Choosing moments to bound the energy of a C₁₂H₁₂ cation with one square in the Hubbard model

The neutral parent is C₁₂H₁₂, with the SMILES [CH2]C(=C)C=CC1=C([CH2])C(=C)C1=C. Its 12 carbons, numbered in that order, have one π orbital each, and the 12 bonds are 1–2–3, 4–5–6–7–8, 9–10, 11–12, 2–4, 6–11, 7–9 and 9–11. The Hamiltonian is H = −t Σ hᵢⱼ + U Σ nᵢ↑nᵢ↓, where hᵢⱼ = Σσ (c†ᵢσ cⱼσ + h.c.) hops along a bond. Here t = 1 and U = 4, so energies are in units of t.

E₀ is the lowest energy of this finite lattice model with 11 π electrons. Which of nine families of constraints raise a lower bound on it most cheaply?

Bounds are rounded outwards (lower ones down, upper ones up), and in the table of candidates, shares between 1.5% and 2% are rounded down. Unless stated otherwise, gaps and percentages come from the printed numbers.

The Hückel levels are ±2.441, ±1.854, ±1.120, ±1, ±0.592 and 0 (twice), so 11 free electrons leave an open shell, with one in the two orbitals at 0, at a total of −14.01. With the interaction, the best determinant found gives E₀ ≤ −6.2710, and a Lanczos vector of spin 1/2 over 731,808 determinants gives E₀ ≤ −7.7244. Their difference, 1.4534, serves as the correlation energy.

A ground state chosen with total Sᶻ = ½ makes the matrix ⟨A†B⟩ positive semidefinite for A, B in any list of operators, and has ⟨A†(Σnᵢ − 11)⟩ = ⟨A†(Sᶻ − ½)⟩ = 0, so the least ⟨H⟩ under these conditions is a lower bound. The first list has 1, cᵢσ, nᵢ, nᵢ↑nᵢ↓, cᵢ↑cᵢ↓, the spins Sᵢ and their adjoints. Averaging over the four permutations of the atoms that preserve H leaves 538 unknown moments, and the bound is −14.0138, which up to rounding is no better than dropping the interaction. No state has the optimal moments found. They make atom 9 empty, single and double with probabilities p₀ = 0.000, p₁ = 1.000 and p₂ = 0.000, for which Cauchy–Schwarz limits √(⟨h₇₉⟩² + ⟨h₉,₁₀⟩² + ⟨h₉,₁₁⟩²) to √(8p₁)(√p₀ + √p₂) = 0.00, yet they have √(0.685² + 1.738² + 0.685²) = 1.99.

At atom 2 the equations of motion are
  [c₂↑, H] = −c₁↑ − c₃↑ − c₄↑ + 4n₂↓c₂↑,
  [n₂↓c₂↑, H] = 4n₂↓c₂↑ − (n₂↓c₁↑ − S⁻₂c₁↓ + c†₁↓c₂↑c₂↓) − (n₂↓c₃↑ − S⁻₂c₃↓ + c†₃↓c₂↑c₂↓) − (n₂↓c₄↑ − S⁻₂c₄↓ + c†₄↓c₂↑c₂↓).
They suggest some of these nine candidates, each taken together with adjoints, spin-rotated images and i ↔ j:
- Hubbard operators: nᵢ↓cᵢ↑ on the 12 atoms
- bond hops: c†ᵢσ cⱼσ′ on the 12 bonds
- bond pairs: cᵢσ cⱼσ′ on the 12 bonds
- spin-dressed electrons: Sᶻᵢcⱼ↑ + S⁻ᵢcⱼ↓ on the 12 bonds
- charge-dressed electrons: nᵢcⱼ↑ on the 12 bonds
- spin twists: Sᵢ×Sⱼ on the 12 bonds
- assisted hops: Σσ (nᵢ,−σ − ½)c†ᵢσ cⱼσ on the 12 bonds
- distant spin dressings: Sᶻᵢcₖ↑ + S⁻ᵢcₖ↓ on the 15 pairs i, k two bonds apart
- three-site density matrices: ρ ⪰ 0 on the 17 connected triples

Each round tries every candidate left. The table gives the share of the remaining gap that it closes, and in brackets the moments that it adds. Of those that close at least 2% and a third of the round's largest share, the best per added moment is kept. A row ends when its family is kept, and too large means over 3500 moments. Nothing tried in round 5 reaches 2%, so we stop there. Figures for sets whose bounds aren't printed use unrounded values.

candidate | round 1 | round 2 | round 3 | round 4 | round 5
Hubbard operators | 80% (234)
bond hops | 70% (899) | 5% (867) | 4% (780) | too large | too large
bond pairs | 41% (364) | 0% (332) | <0.1% (302) | 4% (231)
spin-dressed electrons | 0% (583) | 52% (787)
charge-dressed electrons | 48% (556) | 15% (760) | 13% (1170) | too large | too large
spin twists | 0% (144) | 0% (144) | 1.7% (133) | 0% (92) | 0% (92)
assisted hops | 46% (727) | 4% (669) | 1.5% (669) | 2% (454) | too large
distant spin dressings | 0% (739) | 35% (962) | 33% (1580) | too large | too large
three-site density matrices | 71% (1712) | 35% (1608) | 35% (1363)

round | added | moments | largest block | seconds for the kept set | E₀ ≥ | gap/correlation energy
1 | Hubbard operators | 772 | 26 | 0.6 | −9.0099 | 88%
2 | spin-dressed electrons | 1559 | 34 | 3.2 | −8.3396 | 42%
3 | three-site density matrices | 2922 | 34 | 22 | −8.1260 | 28%
4 | bond pairs | 3153 | 34 | 23 | −8.1113 | 27%

The spin-dressed electrons work together with the Hubbard operators: they raise the bound by under 0.001 in round 1, but by 0.6703 in round 2. Once the Hubbard operators are in, the gain from three-site density matrices falls from 4.437 to 0.453. Leaving one family out of the final set multiplies its gap by 1.53 (Hubbard operators), 1.98 (spin-dressed electrons), 1.59 (three-site density matrices) and 1.04 (bond pairs).

Here are some uncertified moments of the optima found, beside the symmetry-averaged trial state's. Spin correlations are left out where the energy needn't fix them yet.

moment | round 1 | round 2 | round 4 | trial state
⟨n₁⟩ | 0.954 | 0.943 | 0.949 | 0.968
⟨n₂⟩ | 0.883 | 0.902 | 0.926 | 0.947
⟨n₄⟩ | 0.899 | 0.900 | 0.893 | 0.859
⟨n₅⟩ | 0.903 | 0.899 | 0.897 | 0.888
⟨n₆⟩ | 0.883 | 0.870 | 0.850 | 0.798
⟨n₁↑n₁↓⟩ | 0.030 | 0.038 | 0.042 | 0.047
⟨n₂↑n₂↓⟩ | 0.092 | 0.089 | 0.105 | 0.110
⟨n₄↑n₄↓⟩ | 0.051 | 0.065 | 0.072 | 0.070
⟨n₅↑n₅↓⟩ | 0.062 | 0.073 | 0.080 | 0.087
⟨n₆↑n₆↓⟩ | 0.057 | 0.071 | 0.076 | 0.075
⟨h₁₂⟩ | 1.049 | 0.982 | 0.948 | 0.959
⟨h₂₄⟩ | 0.876 | 0.874 | 0.892 | 0.792
⟨h₄₅⟩ | 1.113 | 1.112 | 1.140 | 1.167
⟨h₅₆⟩ | 0.991 | 0.995 | 1.013 | 1.006
⟨h₆₇⟩ | 0.775 | 0.766 | 0.791 | 0.754
⟨S₁·S₂⟩ | – | −0.305 | −0.279 | −0.303
⟨S₂·S₄⟩ | – | −0.234 | −0.189 | −0.147
⟨S₄·S₅⟩ | – | −0.353 | −0.321 | −0.323
⟨S₅·S₆⟩ | – | −0.278 | −0.227 | −0.200

The mean occupations per one-electron orbital, each rounded on its own, are:

level | round 1 | round 2 | round 4 | trial state
−2.441 | 1.910 | 1.882 | 1.878 | 1.857
−1.854 | 1.847 | 1.823 | 1.823 | 1.811
−1.120 | 1.656 | 1.714 | 1.745 | 1.739
−1.000 | 1.623 | 1.691 | 1.715 | 1.716
−0.592 | 1.373 | 1.426 | 1.447 | 1.600
0.000 | 0.877 | 0.777 | 0.747 | 0.647
0.592 | 0.385 | 0.332 | 0.309 | 0.294
1.000 | 0.226 | 0.212 | 0.207 | 0.227
1.120 | 0.183 | 0.178 | 0.175 | 0.201
1.854 | 0.040 | 0.110 | 0.129 | 0.155
2.441 | 0.002 | 0.077 | 0.078 | 0.105

With the multipliers checked in interval arithmetic, the families kept give −8.1113 ≤ E₀ ≤ −7.7244. For other values of U, here is the bracket with the first list and Hubbard operators, and the share of it that one more family closes. Families that would need 1800 moments or more in the original model are left out.

U | 1 | 2 | 8 | 16
E₀ ≤ | −11.831 | −10.101 | −5.440 | −3.944
E₀ ≥ | −12.071 | −10.745 | −7.281 | −5.992
bond hops | 1% | 5% | 3% | 2%
bond pairs | 0% | 0% | 0% | 0%
spin-dressed electrons | 55% | 56% | 52% | 54%
charge-dressed electrons | 24% | 19% | 19% | 33%
spin twists | 0% | 0% | 0% | 0%
assisted hops | <0.1% | 1% | 18% | 46%
distant spin dressings | 48% | 42% | 34% | 34%